The anatomy of a DQG certificate for FBS with B–S at 2.3 Å, (12e, 10o)

The model geometry is linear, with these bond lengths in Å: B–F 1.28; B–S 1.61. From there B–S is set to 2.3 Å, the pieces moving rigidly. H is the Coulomb Hamiltonian of 12 electrons in the 10 natural orbitals of a ¹A₁ CASSCF/def2-SVP solution, with 9 inner orbitals (7 a₁, 1 b₁, 1 b₂) kept full. This finite model is defined by its integrals in double precision, and its lower bounds say nothing about the continuum.

Orbitals (C2v labels; main atomic weights; outer means beyond the valence shells):
1 (b₁), 2 (b₂): S 3pπ
3 (a₁): σ(B–F); F 2p 75%, B 2s 12%
4 (b₁), 5 (b₂): F 2pπ
6 (a₁): σ(B–S); B 2s 37%, S 3p 33%
7 (a₁): σ*(B–S); S 3p 61%, B 2s 28%
8 (b₁), 9 (b₂): partly outer F pπ
10 (a₁): σ*(B–F); B 2p 37%, B 2s 9%, F 2p 9%, non-valence 35%

The determinant Φ with occupations |2222220000⟩ lies at −521.3607 hartree. E is H's lowest singlet eigenvalue, in millihartree (mEh) from there, and −E will be called the correlation energy. Which spin and symmetry blocks of the D, Q and G conditions carry the lower bound, and which squares hold its slack?

Energy bounds are rounded outwards (lower ones down, upper ones up). The gaps and percentages that follow come from the printed numbers, except the channels' shares in Φ and Ψ, which are rounded to add up to 100%.

⟨H⟩ is linear in the one- and two-electron density matrices (the moments), so its minimum under conditions that every state obeys is a lower bound, here certified in interval arithmetic. The minimizing moments are called the optimum. With annihilators a, occupations n = a†a and their total N, ⟨B†B⟩ ≥ 0 for any linear combination B of monomials aa (D), a†a† (Q) or a†a (G). The moments are spin-invariant, and obey the sum rules ⟨X(N − 12)⟩ = ⟨XS_z⟩ = 0 for X = 1 or a†a. So the 12 electrons form 21 singlet and 45 triplet pairs, and the 8 holes 10 and 18. The singlet operators are P(p,q) = (a_p↑a_q↓ + a_q↑a_p↓)/√2, P(p,p) = a_p↑a_p↓ and C(p,q) = (a†_p↑a_q↑ + a†_p↓a_q↓)/√2, and the triplets are represented by R(p,q) = a_p↑a_q↑ and M(p,q) = a†_p↑a_q↓. Each condition thus splits into a singlet and a triplet channel, which are matrices with a row for each operator.

Full CI (3,588 ¹A₁ functions) gives a state Ψ with the leading weights |2222220000⟩ 0.939, |2222202000⟩ 0.021, |2221120110⟩ 0.0066, |2211220101⟩ 0.0046, |2212120011⟩ 0.0046, |2220220200⟩ 0.0038 and occupations 1.994, 1.994, 1.980, 1.978, 1.978, 1.949, 0.059, 0.024, 0.024, 0.019. Ψ proves E ≤ −127.49 and is numerically exact, so a lower bound's gap to that is its own slack. DQG gives E ≥ −137.67 in 0.5 s, a gap of 10.18 mEh, or 8.0% of the correlation energy.

The multipliers found write H − L = Σ w B†B, with L the bound and w ≥ 0 in mEh, up to the sum rules and the spin average. So in Φ the squares add up to −L = 137.67 mEh. These are the largest, with the leading terms of each normalized B (all such details are uncertified).
block | terms of B that annihilate Φ | its other terms | w | ⟨B†B⟩ in Φ | product
G singlet A₁ | 0.49 C(3,10) − 0.42 C(4,8) + 0.42 C(5,9) + … | 0.20 C(4,4) + 0.20 C(5,5) − 0.20 C(1,1) − 0.20 C(2,2) − 0.19 C(6,6) + … | 2495 | 0.031 | 77.3
G singlet A₁ | 0.54 C(3,10) − 0.46 C(6,7) − 0.24 C(10,10) + … | −0.24 C(3,3) + 0.20 C(1,1) + 0.20 C(2,2) − 0.15 C(4,4) − 0.15 C(5,5) + … | 850 | 0.021 | 17.9
G triplet A₁ | 0.65 M(3,10) − 0.50 M(4,8) + 0.50 M(5,9) + … | −0.06 M(10,3) + 0.05 M(8,4) − 0.05 M(9,5) − 0.02 M(7,3) − 0.01 M(10,6) | 984 | 0.0089 | 8.76
G singlet A₁ | 0.60 C(6,7) − 0.38 C(6,10) − 0.26 C(7,10) + … | −0.23 C(3,3) + 0.20 C(6,6) + 0.14 C(1,1) + 0.14 C(2,2) − 0.13 C(4,4) + … | 299 | 0.021 | 6.28
That is 80% of the sum.

In Ψ they add up to the gap, and the bound would be exact if every B annihilated Ψ. These are the largest there.
block | terms of B that annihilate Φ | its other terms | w | ⟨B†B⟩ in Ψ | product
G singlet A₁ | 0.49 C(3,10) − 0.42 C(4,8) + 0.42 C(5,9) + … | 0.20 C(4,4) + 0.20 C(5,5) − 0.20 C(1,1) − 0.20 C(2,2) − 0.19 C(6,6) + … | 2495 | 0.00039 | 0.973
G singlet A₁ | 0.54 C(3,10) − 0.46 C(6,7) − 0.24 C(10,10) + … | −0.24 C(3,3) + 0.20 C(1,1) + 0.20 C(2,2) − 0.15 C(4,4) − 0.15 C(5,5) + … | 850 | 0.0010 | 0.850
G singlet A₁ | 0.60 C(6,7) − 0.38 C(6,10) − 0.26 C(7,10) + … | −0.23 C(3,3) + 0.20 C(6,6) + 0.14 C(1,1) + 0.14 C(2,2) − 0.13 C(4,4) + … | 299 | 0.0026 | 0.777
D singlet A₁ | 0.58 P(10,10) + 0.56 P(8,8) + 0.56 P(9,9) + … | 0.06 P(3,3) + 0.05 P(4,4) + 0.05 P(5,5) + 0.04 P(6,6) − 0.01 P(3,6) + … | 409 | 0.0013 | 0.532
That is 31% of the sum.

Each channel's share of those two sums, over all its squares before rounding, and the bound without it:
channel | rows | in Φ | in Ψ | E ≥ without it | factor on the gap
D singlet | 55 | 4% | 8% | −141.61 | ×1.39
D triplet | 45 | < 1% | 2% | −137.71 | ×1.00
Q singlet | 55 | 8% | 9% | −146.23 | ×1.84
Q triplet | 45 | 1% | 11% | −143.96 | ×1.62
G singlet | 100 | 77% | 58% | −1019 | ×87.6
G triplet | 100 | 10% | 12% | −145.73 | ×1.79

Without the G singlet, the optimum violates G, for example on orbitals 4 [F 2pπ] and 8, 9 [partly outer F pπ]. Take B₁ = a†₄↑a₉↑, B₂ = a†₈↑a₉↑ and B₃ = a†₈↓a₉↓.
rounded mean of | Ψ | optimum
B₁†B₁ = (1−n₄↑)n₉↑ = n₉↑ − n₄↑n₉↑ | 0.002 | 0.171
B₂†B₂ = (1−n₈↑)n₉↑ = n₉↑ − n₈↑n₉↑ | 0.010 | 0.093
B₃†B₃ = (1−n₈↓)n₉↓ = n₉↓ − n₈↓n₉↓ | 0.010 | 0.093
B₁†B₂ = −n₉↑a†₈↑a₄↑ | 0.001 | −0.126
B₁†B₃ = a†₉↑a₄↑a†₈↓a₉↓ = −a†₈↓a†₉↑a₉↓a₄↑ | 0.000 | −0.027
B₂†B₃ = a†₉↑a₈↑a†₈↓a₉↓ = −a†₈↓a†₉↑a₉↓a₈↑ | 0.001 | −0.057
For B = B₁ + B₂ + B₃, the last column gives ⟨B†B⟩ = 0.171 + 0.093 + 0.093 − 2×0.126 − 2×0.027 − 2×0.057 = −0.063, against 0.026 in Ψ.

Without the Q singlet, the optimum violates Q, for example on orbitals 2 [S 3pπ] and 7 [σ*(B–S)]. Take B₁ = a†₇↑a†₇↓ and B₂ = a†₂↑a†₂↓.
rounded mean of | Ψ | optimum
B₁†B₁ = (1−n₇↑)(1−n₇↓) = 1 − n₇↑ − n₇↓ + n₇↑n₇↓ | 0.968 | 0.937
B₂†B₂ = (1−n₂↑)(1−n₂↓) = 1 − n₂↑ − n₂↓ + n₂↑n₂↓ | 0.002 | −0.003
B₁†B₂ = a₇↓a₇↑a†₂↑a†₂↓ = a†₂↑a†₂↓a₇↓a₇↑ | −0.044 | −0.094
The last column's −0.003 for B₂ is already impossible, and the cross term makes it worse. For B = B₁ + 6B₂, ⟨B†B⟩ = 0.937 − 36×0.003 − 12×0.094 = −0.299, against 0.512 in Ψ.

Without the G triplet, the optimum violates G, for example on orbitals 6 [σ(B–S)] and 7 [σ*(B–S)]. Take B₁ = a†₇↑a₆↓ and B₂ = a†₆↑a₇↓.
rounded mean of | Ψ | optimum
B₁†B₁ = n₆↓(1−n₇↑) = n₆↓ − n₆↓n₇↑ | 0.968 | 0.953
B₂†B₂ = (1−n₆↑)n₇↓ = n₇↓ − n₆↑n₇↓ | 0.022 | 0.017
B₁†B₂ = a†₆↓a₇↑a†₆↑a₇↓ = −a†₆↑a†₆↓a₇↓a₇↑ | 0.145 | 0.145
In the last column the cross term's size exceeds the Cauchy–Schwarz limit √(0.953×0.017) = 0.127. For B = B₁ − 6B₂, ⟨B†B⟩ = 0.953 + 36×0.017 − 12×0.145 = −0.175, against 0.020 in Ψ.

Without the Q triplet, the optimum violates Q, for example on orbitals 1, 2 [S 3pπ]. For B = a†₁↑a†₂↑, B†B = (1−n₁↑)(1−n₂↑) = 1 − n₁↑ − n₂↑ + n₁↑n₂↑ has the rounded mean 0.000 in Ψ, but −0.007 in that optimum.

Without the D singlet, the optimum violates D, for example on orbitals 6 [σ(B–S)], 7 [σ*(B–S)] and 8 [partly outer F pπ]. Take B₁ = a₆↓a₆↑, B₂ = a₇↓a₇↑ and B₃ = a₈↓a₈↑.
rounded mean of | Ψ | optimum
B₁†B₁ = n₆↑n₆↓ | 0.9719 | 0.9672
B₂†B₂ = n₇↑n₇↓ | 0.0263 | 0.0287
B₃†B₃ = n₈↑n₈↓ | 0.0045 | 0.0053
B₁†B₂ = a†₆↑a†₆↓a₇↓a₇↑ | −0.1450 | −0.1427
B₁†B₃ = a†₆↑a†₆↓a₈↓a₈↑ | −0.0056 | −0.0325
B₂†B₃ = a†₇↑a†₇↓a₈↓a₈↑ | 0.0013 | −0.0046
For B = B₁ + 4B₂ + 5B₃, the last column gives ⟨B†B⟩ = 0.9672 + 16×0.0287 + 25×0.0053 − 8×0.1427 − 10×0.0325 − 40×0.0046 = −0.0917, against 0.3412 in Ψ.

Dropping a single symmetry block of G gives these lower bounds, and factors on the gap.
symmetry | rows | singlet | triplet
A₁ | 34 | −1006 (×86.3) | −145.18 (×1.74)
A₂ | 18 | −141.73 (×1.40) | −137.83 (×1.02)
B₁ | 24 | −143.46 (×1.57) | −137.76 (×1.01)
B₂ | 24 | −143.46 (×1.57) | −137.76 (×1.01)